Ground-state bootstrap of a chain of quartic oscillators

On the whole of ℝ³, with ħ = 1, H = ½(p_x² + p_y² + p_z²) + V and
  V = (x² + y² + z²) + 0.5(x⁴ + y⁴ + z⁴) + 0.5[(x² − y²)² + (y² − z²)²] − 0.5x².
Bound the ground energy E₀ on both sides.

Bounds, including derived ones, are rounded outwards (lower ones down, upper ones up). Widths, growth factors and percentages come from the printed numbers, and keep two significant digits.

Expanded, V = x⁴ − x²y² + 1.5y⁴ − y²z² + z⁴ + 0.5x² + y² + z². The ground state is invariant under z → −z, y → −y and x → −x. The partial derivatives of V are
  V_x = 4x³ − 2xy² + x
  V_y = −2x²y + 6y³ − 2yz² + 2y
  V_z = −2y²z + 4z³ + 2z
Stationarity, ⟨[H, O]⟩ = 0, gives
  O = xp_x: ⟨p_x²⟩ = 4⟨x⁴⟩ − 2⟨x²y²⟩ + ⟨x²⟩
  O = yp_y: ⟨p_y²⟩ = −2⟨x²y²⟩ + 6⟨y⁴⟩ − 2⟨y²z²⟩ + 2⟨y²⟩
  O = zp_z: ⟨p_z²⟩ = −2⟨y²z²⟩ + 4⟨z⁴⟩ + 2⟨z²⟩
So E₀ = ⟨ε⟩, with ε = 3x⁴ − 3x²y² + 4.5y⁴ − 3y²z² + 3z⁴ + x² + 2y² + 2z².

Every state has ⟨O†O⟩ ≥ 0, and the ground state also has ⟨O†[H, O]⟩ ≥ 0, as O cannot lower its energy. For O = ∂_x + W, with a polynomial W, these are ⟨P⟩ ≥ 0 and ⟨N⟩ ≥ 0, where
  P = xV_x + W² − W_x, N = ½V_xx − 2WV_x + 0.5|∇W|², and likewise in the other variables.

From below:
  O = ∂_x + 1.4x: P₁ = 4x⁴ − 2x²y² + 2.96x² − 1.4
  O = ∂_y + 1.6y: P₂ = −2x²y² + 6y⁴ − 2y²z² + 4.56y² − 1.6
  O = ∂_z + 1.6z: P₃ = −2y²z² + 4z⁴ + 4.56z² − 1.6
  ε − 0.5P₁ − 0.5P₂ − 0.5P₃ = x⁴ − x²y² + 1.5y⁴ − y²z² + z⁴ − 0.48x² − 0.28y² − 0.28z² + 2.3
This equals 2.1 + vᵀGv, where the positive pivots of G's Gaussian elimination show that it is a sum of squares:
  v = (z², y², x², 1), G = [1, −0.5, 0, −0.14; −0.5, 1.5, −0.5, −0.14; 0, −0.5, 1, −0.24; −0.14, −0.14, −0.24, 0.2], pivots ≈ 1.0, 1.3, 0.80, 0.014
Hence E₀ ≥ 2.1.

From above:
  O = ∂_x + 2.6x: N₄ = −20.8x⁴ + 10.4x²y² + 0.8x² − y² + 3.88
  O = ∂_y + 3y: N₅ = 12x²y² − 36y⁴ + 12y²z² − x² − 3y² − z² + 5.5
  O = ∂_z + 2.5z: N₆ = 10y²z² − 20z⁴ − y² − 4z² + 4.125
  −ε − 0.22N₄ − 0.2N₅ − 0.25N₆ = 1.576x⁴ − 1.688x²y² + 2.7y⁴ − 1.9y²z² + 2z⁴ − 0.976x² − 0.93y² − 0.8z² − 2.98485
This equals −3.72 + vᵀGv:
  v = (z², y², x², 1), G = [2, −0.95, 0, −0.4; −0.95, 2.7, −0.844, −0.465; 0, −0.844, 1.576, −0.488; −0.4, −0.465, −0.488, 0.73515], pivots ≈ 2.0, 2.2, 1.3, 0.037
Hence E₀ ≤ 3.72.

Give weight 1 to x, y and z and weight 2 to each momentum. Both conditions, for all O up to a total weight, and stationarity, for products of two such O, form a semidefinite program in the moments. Its least and greatest ⟨H⟩ bound E₀, and its duals are checked exactly. The width between the bounds is relative to the zero-point energy, E₀ − min V ≈ 2.61.

constraints | free moments | lower | upper | width | seconds
⟨V⟩ with position moments only | 9 | −0.0001 | none | — | 0.03
weight 2, without ⟨O†[H, O]⟩ ≥ 0 | 9 | 2.11 | none | — | 0.04
weight 2 (13 operators) | 9 | 2.11 | 3.69 | 0.61 | 0.06
weight 3 (32 operators) | 22 | 2.6076 | 2.660 | 0.020 | 0.1
weight 4 (71 operators) | 43 | 2.611816 | 2.61260 | 3.0×10⁻⁴ | 0.5
weight 5 (140 operators) | 81 | 2.61185658 | 2.6118583 | 6.6×10⁻⁷ | 2
weight 6 (259 operators) | 137 | 2.61185686 | 2.61185688 | 7.7×10⁻⁹ | 18

Trial states give E₀ ≤ 2.6144 (Hartree product) and E₀ ≤ 2.61185687 (24 oscillator states a variable). The bootstrap's upper bound passes the first at weight 4.

With constraints left out at weight 4, each bound's distance from the opposite end of the best interval, [2.61185686, 2.61185687], grows by the factor in brackets:

restriction | lower | upper
no O above weight 2 mixes three variables | 2.611814 (×1.0) | 2.61263 (×1.0)
⟨O†O⟩ only without momenta | 2.18 (×11000) | 2.73 (×160)
⟨O†O⟩ only to weight 3 | 2.6079 (×97) | 2.626 (×19)
no O of weight 4 acts on y | 2.6098 (×50) | 2.636 (×32)
no O of weight 4 acts on z | 2.6106 (×31) | 2.627 (×20)

The same constraints bound other means. The further columns are uncertified.

mean of | certified at weight 4 | a loose optimum at weight 2, without ⟨O†[H, O]⟩ ≥ 0 | Hartree product state
x² | [0.27021, 0.27083] | 0.37 | 0.27
y² | [0.23126, 0.23176] | 0.31 | 0.23
z² | [0.24409, 0.24438] | 0.31 | 0.24
x²y² | [0.06526, 0.06568] | 0.12 | 0.062
y²z² | [0.05868, 0.05896] | 0.097 | 0.056
x²z² | [0.06601, 0.06642] | 0.11 | 0.066
x⁴ | [0.20025, 0.20052] | 0.14 | 0.20
p_x² | [0.94083, 0.94144] | 0.68 | 0.94

O = x − 0.08x³ + 0.04xy² has zero mean, ⟨O[H, O]⟩ ≤ 0.4499 and ⟨O²⟩ ≥ 0.2445, so E₁ − E₀ ≤ 1.841 (diagonalization gives 1.834). A Gaussian with variances 0.26, 0.22 and 0.24 gives E₀ ≤ 2.6432, above the best upper bound by 1.2% of the zero-point energy. The harmonic approximation min V + ½Σω, with min V ≈ 0 and ω ≈ 1, 1.41, 1.41, gives 1.91, which is provably too low.